The best shape of cluster for the t–J model on the simple cubic lattice at n = 1/2

Spin-½ electrons move on an infinite three-dimensional lattice, and the operators c are projected so that no site is doubly occupied. The bond vectors, in the lattice basis, are (1,0,0), (0,1,0), (0,0,1). Each site has six bonds.

  H = Σ_bonds [−t T_ij + J(S_i·S_j − (1/4) n_i n_j)],

with T_ij = Σ_σ (c†_iσ c_jσ + h.c.), n_i = n_i↑ + n_i↓ and S_i the spin at i. Here t = 1 and J = 0.2. There are n = 1/2 electrons per site, and e is the ground-state energy per site.

Which of these clusters of six sites gives the highest lower bound on e? Sites are named by position, so 100 is the site at (1,0,0).
  (a) 001 002 010 101 110 111
  (b) 000 001 002 011 110 111
  (c) 001 002 010 011 100 101
  (d) 001 010 011 012 021 111
  (e) 001 002 010 011 101 102
  (f) 001 002 010 011 101 111
  (g) 000 001 010 011 100 111
  (h) 000 001 010 101 110 111
  (i) 000 001 010 011 100 101

Bounds are rounded outwards (lower ones down, upper ones up), and a tiny safety margin can shift even round values. Gaps come from the printed numbers.

Averaging a ground state over the lattice's symmetries keeps its energy and gives equivalent terms equal means. So if a cluster operator h has the same total coefficient, for each type of term, as one cell of H − μ Σ n_i, then e − 0.5μ = ⟨h⟩, which is at least the lowest level λ of h over all sectors of particle number and Sᶻ. Each bound has its own best μ, and a cluster's means refer to a mixture of the lowest states of h with the right density. A cell has three bonds, so with the sites numbered as listed, equal weights are:
cluster | bonds | shape | weight of a bond | of a site
(a) | 12 14 35 46 56 | path | 3/5 | 1/6
(b) | 12 23 24 46 56 | tree | 3/5 | 1/6
(c) | 12 14 16 34 56 | tree | 3/5 | 1/6
(d) | 13 23 34 35 36 | star | 3/5 | 1/6
(e) | 12 14 15 26 34 56 | 4-ring, two dangling sites | 1/2 | 1/6
(f) | 12 14 15 34 46 56 | 4-ring, two dangling sites | 1/2 | 1/6
(g) | 12 13 15 24 34 46 | 4-ring, two dangling sites | 1/2 | 1/6
(h) | 12 13 24 35 46 56 | 6-ring | 1/2 | 1/6
(i) | 12 13 15 24 26 34 56 | two 4-rings | 3/7 | 1/6

Upper bounds come from trial states. Uncorrelated sites, filled at random, have energy −0.0375. A Fermi sea with one fixed spin direction on each site (a net spin of 0.25 per site) gives e ≤ −1.0014. Separate rods holding 2/3 of the bonds, in matrix-product states of bond dimension 50, give e ≤ −0.9013. A gap is the distance from a lower bound to −1.0014, relative to the energy −0.0375 + 1.0014 = 0.9639 gained over the uncorrelated sites.

Each bound is at its best μ. N lists the particle numbers in one optimal mixture, with uncertified probabilities.
cluster | equal weights | optimized weights | gap | N | seconds
(a) | −2.1530 | −2.0642 | 110% | 3 | 0.1
(b) | −2.0523 | −1.9534 | 99% | 2 (0.065), 3 (0.870), 4 (0.065) | 0.2
(c) | −2.1296 | −1.9342 | 97% | 3 | 0.2
(d) | −1.6603 | −1.6585 | 68% | 2 (0.50), 4 (0.50) | 0.1
(e) | −2.0781 | −1.9096 | 94% | 2 (0.06), 3 (0.88), 4 (0.06) | 0.2
(f) | −1.9423 | −1.8261 | 86% | 2 (0.042), 3 (0.915), 4 (0.043) | 0.2
(g) | −1.9225 | −1.8901 | 92% | 3 | 0.1
(h) | −2.0001 | −2.0001 | 104% | 3 | <0.1
(i) | −1.8849 | −1.7654 | 79% | 2 (0.09), 3 (0.82), 4 (0.09) | 0.1

Cluster (d) is best either way. More bonds do not settle it: (i) has 7, against 5 in (d). Reweighting helps (c) most, by 0.1954.

The weights of (a), at μ = 0, round to
  h = −0.51(T_12 + T_35)/2 − 1.5(T_14 + T_56)/2 − 0.99 T_46 + 0.19(S_1·S_2 + S_3·S_5)/2 + 0.26(S_1·S_4 + S_5·S_6)/2 + 0.15 S_4·S_6 + 0.01(n_1 n_2 + n_3 n_5)/2 − 0.11(n_1 n_4 + n_5 n_6)/2 − 0.05 n_4 n_6 + 0.01(n_1 + n_5)/2 − 0.11(n_2 + n_3)/2 + 0.1(n_4 + n_6)/2.
With 0, 1, 2, … electrons the lowest levels are about 0.00, −1.37, −1.91, −2.064, −2.060, −1.66, −0.44. The proved minimum gives e ≥ −2.0642.

The weights of (i), at μ = 0, round to
  h = −0.6 T_12 − 1.85(T_13 + T_15 + T_24 + T_26)/4 − 0.55(T_34 + T_56)/2 − 0.36 S_1·S_2 + 0.99(S_1·S_3 + S_1·S_5 + S_2·S_4 + S_2·S_6)/4 − 0.03(S_3·S_4 + S_5·S_6)/2 + 0.14 n_1 n_2 + 0.31(n_1 n_3 + n_1 n_5 + n_2 n_4 + n_2 n_6)/4 − 0.6(n_3 n_4 + n_5 n_6)/2 − 0.46(n_1 + n_2)/2 + 0.46(n_3 + n_4 + n_5 + n_6)/4.
The levels are about 0.00, −1.23, −1.767, −1.766, −1.764, −1.44, −0.69. The proved minimum gives e ≥ −1.7672. A separate certificate, not shown, has less rounded coefficients, and its own minimum over all particle numbers gives −1.7654.

For (d), at μ = 0.44, h is the sum over rows of the coefficient times the average of the operators.
operators | equal share | mean at equal shares (uncertified) | optimized coefficient, rounded
n_i, total −0.44:
  n_1, n_2, n_4, n_5, n_6 | 5/6 | 0.50 | −0.49
  n_3 | 1/6 | 0.52 | 0.05
The terms that leave no choice add −3(T_13 + T_23 + T_34 + T_35 + T_36)/5 + 0.6(S_1·S_3 + S_2·S_3 + S_3·S_4 + S_3·S_5 + S_3·S_6)/5 − 0.15(n_1 n_3 + n_2 n_3 + n_3 n_4 + n_3 n_5 + n_3 n_6)/5.
The levels are about 0.00, −1.37, −1.879, −1.877, −1.878, −1.855, −0.80. The proved minimum gives e ≥ −1.8792 + 0.44 × 0.5 = −1.6592. A separate certificate with less rounded coefficients gives −1.6585.

The gap 0.6571 of (d) splits among the terms of H by the difference of their uncertified means:
term | coefficient per site | mean in the bound | in the best trial state | part of the gap
T_ij | −3 | 0.5278 | 0.3338 | 0.582
S_i·S_j | 0.6 | −0.0750 | 0.0555 | 0.078
n_i n_j | −0.15 | 0.2010 | 0.2221 | −0.003

Two shapes can share H, each adding its own λ. Pairing (d) with (a), (b), (c), (e), (f), (g), (h) or (i) gains nothing at this precision.

Result: −1.6585 ≤ e ≤ −1.0014, a gap of 68%. The lower bound comes from the separate certificate for cluster (d).

With J set to zero, the optimized bounds become (a) −2.0001, (b) −1.9102, (c) −1.8926, (d) −1.5875, (e) −1.8634, (f) −1.7974, (g) −1.8432, (h) −2.0001 and (i) −1.7455, so the lead is unchanged.